Beyond T2 with three-electron density matrices: BeF⁺, (8e, 8o)

The bond length is set to 1.36 Å. H is the Coulomb Hamiltonian of 8 electrons in the 8 natural orbitals of a ¹A₁ CASSCF/def2-SVP solution, with 2 inner orbitals (2 a₁) kept full. This finite model is defined by its integrals in double precision, and its lower bounds say nothing about the continuum.

Orbitals (C2v labels; outer means beyond the valence shells):
1 (a₁): F 2sσ
2 (a₁): F 2pσ
3 (b₁), 4 (b₂): F 2pπ
5 (b₁), 6 (b₂): partly outer F pπ
7 (a₁): partly outer F pσ
8 (a₁): outer F sσ

The determinant Φ with occupations |22220000⟩ lies at −113.6710 hartree. E is H's lowest singlet eigenvalue, in millihartree (mEh) from there, and −E will be called the correlation energy. How much of the gap that the two-electron conditions leave do the four three-electron conditions close, and which of them matter?

Energy bounds are rounded outwards (lower ones down, upper ones up). The gaps and percentages that follow come from the printed numbers, except the last sentence's shares, which are rounded to add up to 100%.

⟨H⟩ is linear in the one- and two-electron density matrices (the moments), so its minimum under conditions that every state obeys is a lower bound, here certified in interval arithmetic. The minimizing moments are called the optimum. With annihilators a, occupations n = a†a and their total N, ⟨B†B⟩ ≥ 0 for any linear combination B of monomials aa (D), a†a† (Q) or a†a (G). For aaa (T1) or a†aa (T2), the three-electron terms cancel in ⟨B†B + BB†⟩ ≥ 0. The moments are spin-invariant, and obey the sum rules ⟨X(N − 8)⟩ = ⟨XS_z⟩ = 0 for X = 1 or a†a.

Full CI (492 ¹A₁ functions) gives a state Ψ with the leading weights |22220000⟩ 0.962, |22111100⟩ 0.0058, |21121010⟩ 0.0054, |21210110⟩ 0.0054, |22022000⟩ 0.0036, |22200200⟩ 0.0036. Ψ proves E ≤ −139.6564 and is numerically exact, so a lower bound's gap to that is its own slack. With two-electron moments alone:
conditions | E ≥ | gap | gap over −E | seconds
DQG | −147.02 | 7.3636 | 5.3% | 0.3
DQG+T1 | −142.83 | 3.1736 | 2.3% | 0.8
DQG+T1+T2 | −140.010 | 0.3536 | 0.25% | 3.1

T1 and T2 each ask only that a sum of two squares be positive. With three-electron moments as further unknowns, each square can be held positive alone: ⟨B†B⟩ ≥ 0 for B of type aaa (D3) and a†a†a† (Q3), which add up to T1, and a†aa (E3) and a†a†a (F3), which add up to T2. The sum rules, now also with X = a†a†aa, tie the 56 electron triples to the 28 pairs. The unknowns grow from 352 to 4,488, and the new conditions are matrices of these sizes, by spatial symmetry.
operators | a₁ | a₂ | b₁ | b₂
D3, Q3, spin 1/2 | 52 | 32 | 42 | 42
D3, Q3, spin 3/2 | 12 | 16 | 14 | 14
E3, F3, spin 1/2 | 160 | 96 | 128 | 128
E3, F3, spin 3/2 | 64 | 48 | 56 | 56

Each line below adds some of them to DQG+T1+T2. An eigenvalue is the least value of a condition's mean square over B with coefficients of norm 1, and the last column has those below −10⁻⁵ of the conditions left out, at the optimum found. That optimum is uncertified. Its three-electron moments do not enter ⟨H⟩ and need not be unique, so one violated inequality can sometimes be mended at no cost, even where the whole condition cannot.
added | E ≥ | gap over −E | share of the DQG+T1+T2 gap closed | seconds | eigenvalues
D3 and Q3 | −140.010 | 0.25% | 0% | 72 | E3 −0.0022, F3 −0.0023
E3 | −139.7088 | 0.038% | 85% | 90 | Q3 −0.00009, F3 −0.00018
F3 | −139.6970 | 0.029% | 89% | 95 | D3 −0.00007, E3 −0.00015
E3 and F3 | −139.6675 | 0.0079% | 97% | 105 | –
all four | −139.6674 | 0.0079% | 97% | 93 | –

With E3, the optimum violates F3, for example on orbitals 1 [F 2sσ], 2 [F 2pσ], 3 [F 2pπ], 5 [partly outer F pπ] and 8 [outer F sσ]. Take B₁ = a†₂↑a†₈↑a₅↓, B₂ = a†₁↑a†₃↑a₂↓ and B₃ = a†₁↑a†₂↑a₃↓.
rounded mean of | Ψ | optimum
B₁†B₁ = (1−n₂↑)n₅↓(1−n₈↑) = n₅↓ − n₂↑n₅↓ − n₅↓n₈↑ + n₂↑n₅↓n₈↑ | 0.002022 | 0.002033
B₂†B₂ = (1−n₁↑)n₂↓(1−n₃↑) | 0.000291 | 0.000283
B₃†B₃ = (1−n₁↑)(1−n₂↑)n₃↓ | 0.000257 | 0.000239
B₁†B₂ = a†₅↓a₈↑a₂↑a†₁↑a†₃↑a₂↓ = −a†₁↑a†₃↑a†₅↓a₈↑a₂↓a₂↑ | −0.000105 | −0.000106
B₁†B₃ = −(1−n₂↑)a†₁↑a†₅↓a₈↑a₃↓ | −0.000691 | −0.000690
B₂†B₃ = −(1−n₁↑)a†₂↑a†₂↓a₃↓a₃↑ | −0.000006 | −0.000041
For B = B₁ + B₂ + 3B₃, the last column gives ⟨B†B⟩ = 0.002033 + 0.000283 + 9×0.000239 − 2×0.000106 − 6×0.000690 − 6×0.000041 = −0.000131, against 0.000234 in Ψ. T2 lets this pass, because the optimum's ⟨BB†⟩ is about 0.056, which makes up for it. Imposing this 3×3 block alone gains next to nothing.

With F3, the optimum violates E3, for example on orbitals 1 [F 2sσ], 3 [F 2pπ], 5 [partly outer F pπ], 7 [partly outer F pσ] and 8 [outer F sσ]. Take B₁ = a†₃↓a₇↑a₁↑, B₂ = a†₇↓a₈↑a₅↑ and B₃ = a†₅↓a₈↑a₇↑.
rounded mean of | Ψ | optimum
B₁†B₁ = n₁↑(1−n₃↓)n₇↑ = n₁↑n₇↑ − n₁↑n₃↓n₇↑ | 0.002093 | 0.002103
B₂†B₂ = n₅↑(1−n₇↓)n₈↑ | 0.000302 | 0.000288
B₃†B₃ = (1−n₅↓)n₇↑n₈↑ | 0.000259 | 0.000232
B₁†B₂ = a†₁↑a†₇↑a₃↓a†₇↓a₈↑a₅↑ = −a†₁↑a†₇↑a†₇↓a₈↑a₅↑a₃↓ | −0.000144 | −0.000144
B₁†B₃ = −n₇↑a†₁↑a†₅↓a₈↑a₃↓ | −0.000691 | −0.000692
B₂†B₃ = −n₈↑a†₅↑a†₅↓a₇↓a₇↑ | −0.000007 | −0.000036
For B = B₁ + B₂ + 3B₃, the last column gives ⟨B†B⟩ = 0.002103 + 0.000288 + 9×0.000232 − 2×0.000144 − 6×0.000692 − 6×0.000036 = −0.000177, against 0.000250 in Ψ. T2 lets this pass, because the optimum's ⟨BB†⟩ is about 0.055, which makes up for it. Imposing this 3×3 block alone gains next to nothing.

The optima can be compared with Ψ. In this selection, n with no arrow counts both spins, and S is an orbital's spin.
rounded mean of | Ψ | all four | DQG+T1+T2 | DQG
n₁ | 1.990 | 1.990 | 1.990 | 1.988
n₂ | 1.979 | 1.979 | 1.978 | 1.977
n₃, n₄ | 1.977 | 1.977 | 1.977 | 1.976
n₅, n₆ | 0.023 | 0.023 | 0.023 | 0.024
n₇ | 0.021 | 0.021 | 0.022 | 0.023
n₈ | 0.010 | 0.010 | 0.010 | 0.012
a†₅↑a†₅↓a₃↓a₃↑ | −0.061 | −0.061 | −0.061 | −0.057
a†₇↑a†₇↓a₂↓a₂↑ | −0.058 | −0.058 | −0.058 | −0.055
a†₈↑a†₈↓a₁↓a₁↑ | −0.024 | −0.024 | −0.024 | −0.007
S₃·S₅ | −0.009 | −0.009 | −0.009 | −0.010
S₂·S₇ | −0.009 | −0.009 | −0.009 | −0.009

So −139.6674 ≤ E ≤ −139.6564. The three-electron conditions divide the gap by about 0.3536/0.0110 = 32, for 30 times the run time. What is left is the sum of the certificate's squares in Ψ. In the one found, before rounding, E3 holds 51%, F3 holds 47% and the others 2%.